A Peierls distortion of the t–J model on a chain with triangles and eight sites per cell at n = 3/4

Spin-½ electrons move on an infinite one-dimensional lattice with sites A, B, C, D, E, F, G and L in each cell, and the operators c are projected so that no site is doubly occupied. Each cell's bonds, with the far end's cell offset in brackets, are of four types:
  α: A–B, E–F
  β: B–C, B–D, F–G, F–L
  γ: C–D, G–L
  δ: C–L, G–D(1)
Coordination numbers are 1 for A and E, and 3 for B, C, D, F, G and L.

  H = Σ_bonds [−t T_ij + J(S_i·S_j − (1/4) n_i n_j)],

with T_ij = Σ_σ (c†_iσ c_jσ + h.c.), n_i = n_i↑ + n_i↓ and S_i the spin at i. Here t = 1 and J = 2. There are n = 3/4 electrons per site, or 6 per cell, and e is the ground-state energy per site. A static distortion multiplies t by 1 + u on B–C and F–L, and by 1 − u on B–D and F–G, at an elastic cost Ku² per site, with |u| ≤ 1. For which K does the minimum of Φ = e(u) + Ku² provably lie at u ≠ 0, and where?

Bounds on e, Φ and |u| are rounded outwards (lower ones down, upper ones up), and the limits on K down. Gaps come from the printed numbers.

Lower bounds come from Anderson's argument. In a symmetry-averaged state equivalent terms have equal means, so one cell of H − μ Σ n_i has the same mean as any cluster operator h with the same total coefficient for each type of term. That mean is at least the lowest level of h over all particle numbers, or the sum of these if several clusters share h. The equivalent sites are A ~ E, B ~ F and C ~ D ~ G ~ L. At u ≠ 0 only the symmetries that keep the distortion count, so some types split. The coefficients are optimized on the sites A0 B0 C0 D0 L0 (I) and E0 F0 G0 L0 D1 (II), and then on C0 E0 F0 G0 L0 A1 B1 C1 D1 L1, in 3 s a point. Sites are named by position, so B1 is site B of cell 1. Upper bounds are from matrix-product states of bond dimension up to 56. The gap between the two is given relative to the energy 0.9739 that the undistorted trial state gains over uncorrelated sites, filled at random. At u = 0 these have energy −0.3516.

At u = 0, with sites numbered from 1 as listed, the coefficients on five sites, at μ = −0.75, round to
  h on I = −1.08 T_12 − 1.66 T_23 − 0.49 T_24 − 1.08 T_34 − 1.08 T_35 + 2.15 S_1·S_2 + 2.87 S_2·S_3 + 1.43 S_2·S_4 + 2.15 S_3·S_4 + 2.15 S_3·S_5 − 0.54 n_1 n_2 − 0.9 n_2 n_3 − 0.18 n_2 n_4 − 0.54 n_3 n_4 − 0.54 n_3 n_5 + 0.81 n_1 + 0.81 n_2 + 1.27 n_3 − 0.13 n_4 + 0.47 n_5.
  h on II = −0.92 T_12 − 1.43 T_23 − 0.42 T_24 − 0.92 T_34 − 0.92 T_35 + 1.85 S_1·S_2 + 2.47 S_2·S_3 + 1.23 S_2·S_4 + 1.85 S_3·S_4 + 1.85 S_3·S_5 − 0.46 n_1 n_2 − 0.77 n_2 n_3 − 0.15 n_2 n_4 − 0.46 n_3 n_4 − 0.46 n_3 n_5 + 0.69 n_1 + 0.69 n_2 + 1.09 n_3 − 0.11 n_4 + 0.41 n_5.
With 0, 1, 2, … electrons the lowest levels are about 0.00, −1.82, −3.592, −3.592, −3.586, −3.49 on I; 0.00, −1.56, −3.077, −3.072, −3.071, −2.99 on II. The proved minima give e ≥ [−3.5919 − 3.0768 − 0.75 × 6]/8 ≥ −1.3961. A separate certificate, not shown, has less rounded coefficients, and its own minima over all particle numbers give −1.3950.

At u = 0.5, the coefficients on five sites, at μ = −0.73, round to
  h on I = −1.45 T_12 − 2.58 T_23 − 0.52 T_24 − 1.43 T_34 − T_35 + 2.5 S_1·S_2 + 2.61 S_2·S_3 + 1.45 S_2·S_4 + 1.45 S_3·S_4 + 2 S_3·S_5 − 0.94 n_1 n_2 − 0.72 n_2 n_3 − 0.54 n_2 n_4 − 0.43 n_3 n_4 − 0.5 n_3 n_5 + 1.01 n_1 + 0.55 n_2 + 0.18 n_3 + 0.51 n_5 − 0.67 n_4.
  h on II = −0.55 T_12 − 0.42 T_24 − 0.48 T_23 − 0.57 T_34 − T_35 + 1.5 S_1·S_2 + 1.39 S_2·S_4 + 2.55 S_2·S_3 + 2.55 S_3·S_4 + 2 S_3·S_5 − 0.06 n_1 n_2 − 0.28 n_2 n_4 − 0.46 n_2 n_3 − 0.57 n_3 n_4 − 0.5 n_3 n_5 + 0.45 n_1 + 0.91 n_2 + 0.77 n_4 + 1.86 n_3 + 0.27 n_5.
The levels are about 0.00, −3.33, −5.584, −5.585, −5.585, −5.47 on I; 0.00, −0.42, −1.296, −1.295, −1.297, −1.21 on II. The proved minima give e ≥ [−5.5855 − 1.2969 − 0.73 × 6]/8 = −1.4078. A separate certificate with less rounded coefficients gives −1.4077.

The table's other lower bounds, including all those on 10 sites, come from separate certificates that are not shown. Unless stated otherwise, what follows uses the better lower bound in each row.
u | lower bound, 5 sites | lower bound, 10 sites | upper bound | gap
0 | −1.3950 | −1.3487 | −1.3255 | 2.4%
0.1 | −1.3954 | −1.3512 | – | –
0.2 | −1.3968 | −1.3518 | −1.3293 | 2.3%
0.3 | −1.3992 | −1.3528 | −1.3337 | 2.0%
0.4 | −1.4029 | −1.3543 | −1.3398 | 1.5%
0.5 | −1.4077 | −1.3604 | −1.3478 | 1.3%
0.6 | −1.4140 | −1.3683 | −1.3576 | 1.1%
0.8 | −1.4310 | −1.3902 | −1.3814 | 0.90%
1 | −1.4536 | −1.4187 | – | –

The lattice distorts if some trial state has Φ below the lower bound at u = 0:
  u = 0.2: −1.3293 is too high
  u = 0.3: −1.3337 is too high
  u = 0.4: −1.3398 is too high
  u = 0.5: −1.3478 is too high
  u = 0.6: (−1.3487 + 1.3576)/0.6² proves it for K < 0.024
  u = 0.8: (−1.3487 + 1.3814)/0.8² proves it for K < 0.051
So u ≠ 0 for every K < 0.051. The bound from five sites would prove nothing. If the trial energy at u = 0 were exact, the limit would be 0.095.

A symmetry reverses u, and e is concave in u since H is linear in it. So between grid points e lies above the chords of the lower bounds. At K = 0.041 the best trial state has Φ ≤ −1.3814 + 0.041 × 0.8² ≤ −1.3551.
range of u | slope of the chord | Φ is at least | verdict
0 to 0.1 | −0.025 | −1.3508 | excluded
0.1 to 0.2 | −0.006 | −1.3508 | excluded
0.2 to 0.3 | −0.01 | −1.3502 | excluded
0.3 to 0.4 | −0.015 | −1.3492 | excluded
0.4 to 0.5 | −0.061 | −1.3502 | excluded
0.5 to 0.6 | −0.079 | −1.3536 | excluded
0.6 to 0.8 | −0.1095 | −1.3640 | possible
0.8 to 1 | −0.1425 | −1.3777 | possible
Solving for the crossings, and rounding outwards, leaves 0.62 ≤ |u| ≤ 1.

At K = 0.028, u = 0.8 gives Φ ≤ −1.3634, which leaves 0.67 ≤ |u| ≤ 1. At K = 0.08, u = 0.8 gives Φ ≤ −1.3302, which leaves every u. At K = 0.3, u = 0 gives Φ ≤ −1.3255, which leaves |u| ≤ 0.31.